Lowest energy at 5 flux quanta per cell in a hexagonal lattice with plane group p31m

A spinless charge in the infinite plane has H = (−i∇ − A)² + V, with

V = 0.3 C₁ + 0.2 C₂
C₁ = cos(2x − y) + cos(x − 2y) + cos(x + y)
C₂ = sin(3x − 2y) + sin(3x − y) − sin(2x − 3y) − sin(2x + y) − sin(x − 3y) − sin(x + 2y)

The coordinates are the phases bᵢ·r of the cell's reciprocal basis, so ∇² = ∂x² + ∂x∂y + ∂y², with energies in units of ħ²b₁²/2m. Reciprocal vectors G = (h, j) have integer entries, and |G|² = h² + hj + j². Lengths are in units of 1/b₁. The field B = curl A is uniform, and B times the cell's area is 2π × 5. Bound the bottom E₀ of the spectrum.

Bounds are rounded outwards (lower ones down, upper ones up) unless marked ≈, and the factors exp(−X/2) and √(1 − exp(−X)) below are rounded up. Percentages come from the printed numbers.

The cell's area is 4π²/√0.75, so B ≈ 0.6891611, and without V the Landau levels are (2n + 1)B. Term by term V ≥ −(0.3×3 + 0.2×6) = −2.1, and subdividing the cell proves V ≥ v = −1.11. Hence E₀ ≥ B + v ≥ −0.421. By the diamagnetic inequality, E₀ is also at least its value with no field, which plane waves put above −0.060. To mix the two, let K = (−i∇ − A)² ≥ B and write H = 0.8K + (0.2K + V). The bracket is at least the bottom of −0.2∇² + V, which plane waves put above −0.243. So E₀ ≥ 0.8B − 0.243 ≥ 0.308, better than either.

Let P project on the lowest Landau level. It turns a wave exp(iG·r) into exp(−X/2) times a unitary, with X = |G|²/2B. These are the waves of V and V²:

wave | G² | sum of coefficients' sizes ≤ | X | exp(−X/2) ≤
C₁ | 3 | 3 | 2.18 | 0.337
C₂ | 7 | 6 | 5.08 | 0.079
C₃ = cos x + cos y + cos(x − y) | 1 | 3 | 0.726 | 0.696
C₄ = cos(3x − 2y) + cos(3x − y) + cos(2x − 3y) + cos(2x + y) + cos(x − 3y) + cos(x + 2y) | 7 | 6 | 5.08 | 0.079
C₅ = cos 3x + cos 3y + cos(3x − 3y) | 9 | 3 | 6.53 | 0.039
C₆ = cos(4x − 2y) + cos(2x − 4y) + cos(2x + 2y) | 12 | 3 | 8.71 | 0.013
C₇ = sin(4x − 3y) + sin(4x − y) − sin(3x − 4y) − sin(3x + y) − sin(x − 4y) − sin(x + 3y) | 13 | 6 | 9.43 | 0.009
C₈ = cos 4x + cos 4y + cos(4x − 4y) | 16 | 3 | 11.6 | 0.004
C₉ = sin(5x − 3y) + sin(5x − 2y) − sin(3x − 5y) − sin(3x + 2y) − sin(2x − 5y) − sin(2x + 3y) | 19 | 6 | 13.8 | 0.002
C₁₀ = cos(5x − 4y) + cos(5x − y) + cos(4x − 5y) + cos(4x + y) + cos(x − 5y) + cos(x + 4y) | 21 | 6 | 15.2 | 0.001
C₁₁ = cos 5x + cos 5y + cos(5x − 5y) | 25 | 3 | 18.1 | 0.001
C₁₂ = cos(6x − 3y) + cos(3x − 6y) + cos(3x + 3y) | 27 | 3 | 19.6 | 0.001
C₁₃ = cos(6x − 4y) + cos(6x − 2y) + cos(4x − 6y) + cos(4x + 2y) + cos(2x − 6y) + cos(2x + 4y) | 28 | 6 | 20.3 | 0.001

So ‖PVP‖ ≤ 0.9×0.337 + 1.2×0.079 = 0.3981. Each wave leaks out of the level with amplitude √(1 − exp(−X)), so the squared coupling to higher levels is at most (0.9×0.942 + 1.2×0.997)² ≤ 4.179. It's also at most ‖PV²P‖, and
V² = 0.255 + 0.05 C₁ − 0.06 C₂ + 0.04 C₃ − 0.04 C₄ + 0.09 C₅ + 0.005 C₆ + 0.06 C₇ + 0.04 C₈ + 0.06 C₉ + 0.04 C₁₀ + 0.04 C₁₁ − 0.04 C₁₂ − 0.02 C₁₃
makes that at most 0.255 + 0.15×0.337 + 0.36×0.079 + 0.12×0.696 + 0.24×0.079 + 0.27×0.039 + 0.015×0.013 + 0.36×0.009 + 0.12×0.004 + 0.36×0.002 + 0.24×0.001 + 0.12×0.001 + 0.12×0.001 + 0.12×0.001 ≤ 0.453. The two blocks of H are at least B − 0.3981 ≥ 0.2910 and 3B + v ≥ 0.9574. The 2×2 matrix with that diagonal and squared coupling 0.453 gives E₀ ≥ −0.127, which is no improvement. From above, the level's Gaussian state damps each wave by exp(−X). Centred at (0, 2/3)π, where C₁ ≈ −1.50 and C₂ ≈ 0, it gives E₀ ≤ 0.639.

The unitaries for (1, 0) and (0, 1) commute up to exp(±2πi × 1/5), so they reduce to 5×5 clock and shift matrices, times phases exp(iθ₁) and exp(iθ₂). Now let P keep N levels. At each θ, Ritz's method gives an upper bound. Any E < (2N + 1)B + v is a lower one if no eigenvalue falls below it on subtracting [PV²P − (PVP)²]/[(2N + 1)B + v − E] (Schur). The best state's energy is stationary in θ, so a grid of half-spacing δ misses it by at most ½Σ|V(G)|(|h| + |j|)²δ² ≈ 13.3δ², an allowance that the lower bounds include.

N | (2N + 1)B + v | E₀ ≥ | E₀ ≤ | width/(B − E₀) | allowance for θ | time
1 | 0.96 | 0.213 | 0.526 | 153% | 0.0018 | 0.99 s
2 | 2.34 | 0.405 | 0.519 | 56% | 0.0018 | 1.4 s
4 | 5.09 | 0.472 | 0.508 | 18% | 0.00020 | 4.4 s
8 | 10.61 | 0.4848 | 0.4860 | 0.59% | 2.2×10⁻⁵ | 12 s
20 | 27.15 | 0.485141 | 0.485165 | 0.012% | 2.2×10⁻⁵ | 48 s

So 0.485141 ≤ E₀ ≤ 0.485165, and the lattice lowers the energy by between 0.203996 and 0.204021. The lowest level's upper bound alone finds 80% of the proved 0.203996. At other fields:

flux quanta | B | E₀ | B − E₀
0 | 0 | [−0.060, −0.059] | [0.059, 0.060]
3 | 0.4135 | [0.231, 0.232] | [0.181, 0.183]
5 | 0.6891611 | [0.485141, 0.485165] | [0.203996, 0.204021]
10 | 1.3783 | [1.058, 1.059] | [0.319, 0.321]